From D towards DQG, one inequality at a time: the H₆²⁺ zigzag at 1 Å, (4e, 6o)

The 6 protons lie in order along a strip of equilateral triangles with the side 1 Å. H is the Coulomb Hamiltonian of 4 electrons in the 6 natural orbitals of a ¹Ag CASSCF/cc-pVDZ solution. This finite model is defined by its integrals in double precision, and its lower bounds say nothing about the continuum.

Orbitals (C2h labels; main atomic weights):
1 (ag): σ; H3/H4 1s 53%, H2/H5 1s 29%
2 (bu): σ; H1/H6 1s 45%, H2/H5 1s 38%
3 (ag): σ*; H1/H6 1s 76%, H3/H4 1s 14%, non-valence 10%
4 (bu): mixed; H2/H5 1s 48%, H3/H4 1s 36%
5 (ag): σ*; H2/H5 1s 63%, H3/H4 1s 30%
6 (bu): σ*; H3/H4 1s 41%, H1/H6 1s 38%, non-valence 14%

The determinant Φ with occupations |220000⟩ lies at −2.1330 hartree. E is H's lowest singlet eigenvalue, in millihartree (mEh) from there, and −E will be called the correlation energy. Starting from the D lower bound, how much does each short violated inequality of type Q or G buy?

Energy bounds are rounded outwards (lower ones down, upper ones up). The gaps and percentages that follow come from the printed numbers.

⟨H⟩ is linear in the one- and two-electron density matrices (the moments), so its minimum under conditions that every state obeys is a lower bound, here certified in interval arithmetic. The minimizing moments are called the optimum. With annihilators a, occupations n = a†a and their total N, ⟨B†B⟩ ≥ 0 for any linear combination B of monomials aa (D), a†a† (Q) or a†a (G). The moments are spin-invariant, and obey the sum rules ⟨X(N − 4)⟩ = ⟨XS_z⟩ = 0 for X = 1 or a†a.

Full CI (57 ¹Ag functions) gives a state Ψ with the leading weights |220000⟩ 0.954, |202000⟩ 0.014, |110110⟩ 0.010, |020200⟩ 0.0052, |200200⟩ 0.0046, |111001⟩ 0.0043 and occupations 1.967, 1.940, 0.036, 0.032, 0.018, 0.008. Ψ proves E ≤ −69.77 and is numerically exact, so a lower bound's gap to that is its own slack. D gives E ≥ −640.5, a gap of 818% of the correlation energy, and DQG gives E ≥ −73.63 (5.5%, in 0.04 s). Each step below finds a few monomials that expose a violation in the last optimum, imposes the condition on all their combinations (a small block of its matrix), and minimizes again. Progress is given as a share of the way from D to DQG. Moments are uncertified, and those of the D optimum include the occupations 1.921, 1.977, 0.065, 0.012, 0.014, 0.011.

Step 1. The optimum violates G on orbitals 1, 2 [σ]. Take B₁ = a†₁↑a₂↑ and B₂ = a†₂↓a₁↓.
rounded mean of | Ψ | D
B₁†B₁ = (1−n₁↑)n₂↑ = n₂↑ − n₁↑n₂↑ | 0.015 | 0.032
B₂†B₂ = n₁↓(1−n₂↓) = n₁↓ − n₁↓n₂↓ | 0.029 | 0.004
B₁†B₂ = a†₂↑a₁↑a†₂↓a₁↓ = a†₂↑a†₂↓a₁↓a₁↑ | 0.011 | −1.432
In the last column the cross term's size exceeds the Cauchy–Schwarz limit √(0.032×0.004) = 0.011. For B = B₁ + B₂, ⟨B†B⟩ = 0.032 + 0.004 − 2×1.432 = −2.828, against 0.066 in Ψ. Then E ≥ −317.1, up by 323.4, and 57% of the way.

Step 2. The optimum violates G on orbital 2 [σ]. For B = a†₂↑a₂↓, B†B = (1−n₂↑)n₂↓ = n₂↓ − n₂↑n₂↓ has the mean 0.008 in Ψ, but −0.440 in that optimum. Then E ≥ −260.4, up by 56.7, and 67% of the way.

Step 3. The optimum violates G on orbitals 1, 2 [σ] and 3 [σ*]. Take B₁ = a†₂↓a₃↓ and B₂ = a†₁↑a₂↑.
rounded mean of | Ψ | after step 2
B₁†B₁ = (1−n₂↓)n₃↓ = n₃↓ − n₂↓n₃↓ | 0.015 | 0.098
B₂†B₂ = (1−n₁↑)n₂↑ = n₂↑ − n₁↑n₂↑ | 0.015 | 0.009
B₁†B₂ = a†₃↓a₂↓a†₁↑a₂↑ = a†₁↑a†₃↓a₂↓a₂↑ | 0.000 | −0.201
In the last column the cross term's size exceeds the Cauchy–Schwarz limit √(0.098×0.009) = 0.030. For B = B₁ + B₂, ⟨B†B⟩ = 0.098 + 0.009 − 2×0.201 = −0.295, against 0.030 in Ψ. Then E ≥ −236.3, up by 24.1, and 71% of the way.

Step 4. The optimum violates G on orbitals 1, 2 [σ] and 3 [σ*]. Take B₁ = a†₁↑a₃↓ and B₂ = a†₂↑a₂↓.
rounded mean of | Ψ | after step 3
B₁†B₁ = (1−n₁↑)n₃↓ = n₃↓ − n₁↑n₃↓ | 0.002 | 0.032
B₂†B₂ = (1−n₂↑)n₂↓ = n₂↓ − n₂↑n₂↓ | 0.008 | 0.000
B₁†B₂ = a†₃↓a₁↑a†₂↑a₂↓ = −a†₂↑a†₃↓a₂↓a₁↑ | 0.000 | 0.142
In the last column B₂ has a mean square of about zero, which by Cauchy–Schwarz leaves no room for such a cross term. For B = B₁ − B₂, ⟨B†B⟩ = 0.032 + 0.000 − 2×0.142 = −0.252, against 0.010 in Ψ. Then E ≥ −198.1, up by 38.2, and 78% of the way.

Step 5. The optimum violates G on orbitals 1, 2 [σ] and 6 [σ*]. Take B₁ = a†₂↑a₁↓ and B₂ = a†₁↑a₆↓.
rounded mean of | Ψ | after step 4
B₁†B₁ = n₁↓(1−n₂↑) = n₁↓ − n₁↓n₂↑ | 0.023 | 0.056
B₂†B₂ = (1−n₁↑)n₆↓ = n₆↓ − n₁↑n₆↓ | 0.002 | 0.009
B₁†B₂ = a†₁↓a₂↑a†₁↑a₆↓ = −a†₁↑a†₁↓a₆↓a₂↑ | 0.000 | 0.108
In the last column the cross term's size exceeds the Cauchy–Schwarz limit √(0.056×0.009) = 0.022. For B = B₁ − B₂, ⟨B†B⟩ = 0.056 + 0.009 − 2×0.108 = −0.151, against 0.025 in Ψ. Then E ≥ −191.0, up by 7.1, and 79% of the way.

Step 6. The optimum violates G on orbitals 1, 2 [σ] and 4 [mixed]. Take B₁ = a†₂↓a₁↓ and B₂ = a†₁↑a₄↑.
rounded mean of | Ψ | after step 5
B₁†B₁ = n₁↓(1−n₂↓) = n₁↓ − n₁↓n₂↓ | 0.029 | 0.103
B₂†B₂ = (1−n₁↑)n₄↑ = n₄↑ − n₁↑n₄↑ | 0.009 | 0.012
B₁†B₂ = a†₁↓a₂↓a†₁↑a₄↑ = −a†₁↑a†₁↓a₄↑a₂↓ | 0.000 | −0.205
In the last column the cross term's size exceeds the Cauchy–Schwarz limit √(0.103×0.012) = 0.035. For B = B₁ + B₂, ⟨B†B⟩ = 0.103 + 0.012 − 2×0.205 = −0.295, against 0.038 in Ψ. Then E ≥ −186.5, up by 4.5, and 80% of the way.

Step 7. The optimum violates G on orbitals 1, 2 [σ] and 5 [σ*]. Take B₁ = a†₂↑a₅↓ and B₂ = a†₁↑a₂↓.
rounded mean of | Ψ | after step 6
B₁†B₁ = (1−n₂↑)n₅↓ = n₅↓ − n₂↑n₅↓ | 0.005 | 0.015
B₂†B₂ = (1−n₁↑)n₂↓ = n₂↓ − n₁↑n₂↓ | 0.009 | −0.022
B₁†B₂ = a†₅↓a₂↑a†₁↑a₂↓ = −a†₁↑a†₅↓a₂↓a₂↑ | 0.000 | −0.085
The last column's −0.022 for B₂ is already impossible, and the cross term makes it worse. For B = B₁ + B₂, ⟨B†B⟩ = 0.015 − 0.022 − 2×0.085 = −0.177, against 0.014 in Ψ. Then E ≥ −181.9, up by 4.6, and 81% of the way.

Step 8. The optimum violates G on orbitals 1, 2 [σ] and 6 [σ*]. Take B₁ = a†₂↑a₆↓ and B₂ = a†₁↑a₁↓.
rounded mean of | Ψ | after step 7
B₁†B₁ = (1−n₂↑)n₆↓ = n₆↓ − n₂↑n₆↓ | 0.001 | 0.009
B₂†B₂ = (1−n₁↑)n₁↓ = n₁↓ − n₁↑n₁↓ | 0.008 | −0.019
B₁†B₂ = a†₆↓a₂↑a†₁↑a₁↓ = a†₁↑a†₆↓a₂↑a₁↓ | 0.000 | 0.062
The last column's −0.019 for B₂ is already impossible, and the cross term makes it worse. For B = B₁ − B₂, ⟨B†B⟩ = 0.009 − 0.019 − 2×0.062 = −0.134, against 0.009 in Ψ. Then E ≥ −164.6, up by 17.3, and 84% of the way.

Step 9. The optimum violates G on orbitals 1 [σ] and 5 [σ*]. Take B₁ = a†₁↑a₅↓ and B₂ = a†₁↑a₁↓.
rounded mean of | Ψ | after step 8
B₁†B₁ = (1−n₁↑)n₅↓ = n₅↓ − n₁↑n₅↓ | 0.004 | 0.012
B₂†B₂ = (1−n₁↑)n₁↓ = n₁↓ − n₁↑n₁↓ | 0.008 | 0.003
B₁†B₂ = (1 − n₁↑)a†₅↓a₁↓ | 0.000 | 0.057
In the last column the cross term's size exceeds the Cauchy–Schwarz limit √(0.012×0.003) = 0.006. For B = B₁ − B₂, ⟨B†B⟩ = 0.012 + 0.003 − 2×0.057 = −0.099, against 0.012 in Ψ. Then E ≥ −161.4, up by 3.2, and 85% of the way.

Step 10. The optimum violates G on orbitals 1 [σ] and 3 [σ*]. Take B₁ = a†₁↑a₃↓ and B₂ = a†₁↑a₁↓.
rounded mean of | Ψ | after step 9
B₁†B₁ = (1−n₁↑)n₃↓ = n₃↓ − n₁↑n₃↓ | 0.002 | 0.026
B₂†B₂ = (1−n₁↑)n₁↓ = n₁↓ − n₁↑n₁↓ | 0.008 | 0.005
B₁†B₂ = (1 − n₁↑)a†₃↓a₁↓ | 0.000 | −0.039
In the last column the cross term's size exceeds the Cauchy–Schwarz limit √(0.026×0.005) = 0.011. For B = B₁ + B₂, ⟨B†B⟩ = 0.026 + 0.005 − 2×0.039 = −0.047, against 0.010 in Ψ. Then E ≥ −156.6, up by 4.8, and 85% of the way.

Some later steps, taken in the same way:
step | type | the block's lowest eigenvalue | E ≥ | of the way | gap over −E
15 | G | −0.017 | −144.6 | 87% | 107%
20 | G | −0.013 | −137.4 | 89% | 97%
30 | G | −0.0049 | −128.4 | 90% | 84%
40 | G | −0.0031 | −123.9 | 91% | 78%

At step 10, withdrawing the block of step 1, 2, 3, 4, 5, 6, 7, 8, 9 or 10 would cost 195.6, under 0.1, 32.7, 1.2, 7.9, 0.7, 18.1, 12.7, 4.2 or 4.8 mEh. After step 40, the whole matrices still have an eigenvalue of −0.036 in Q and −0.077 in G.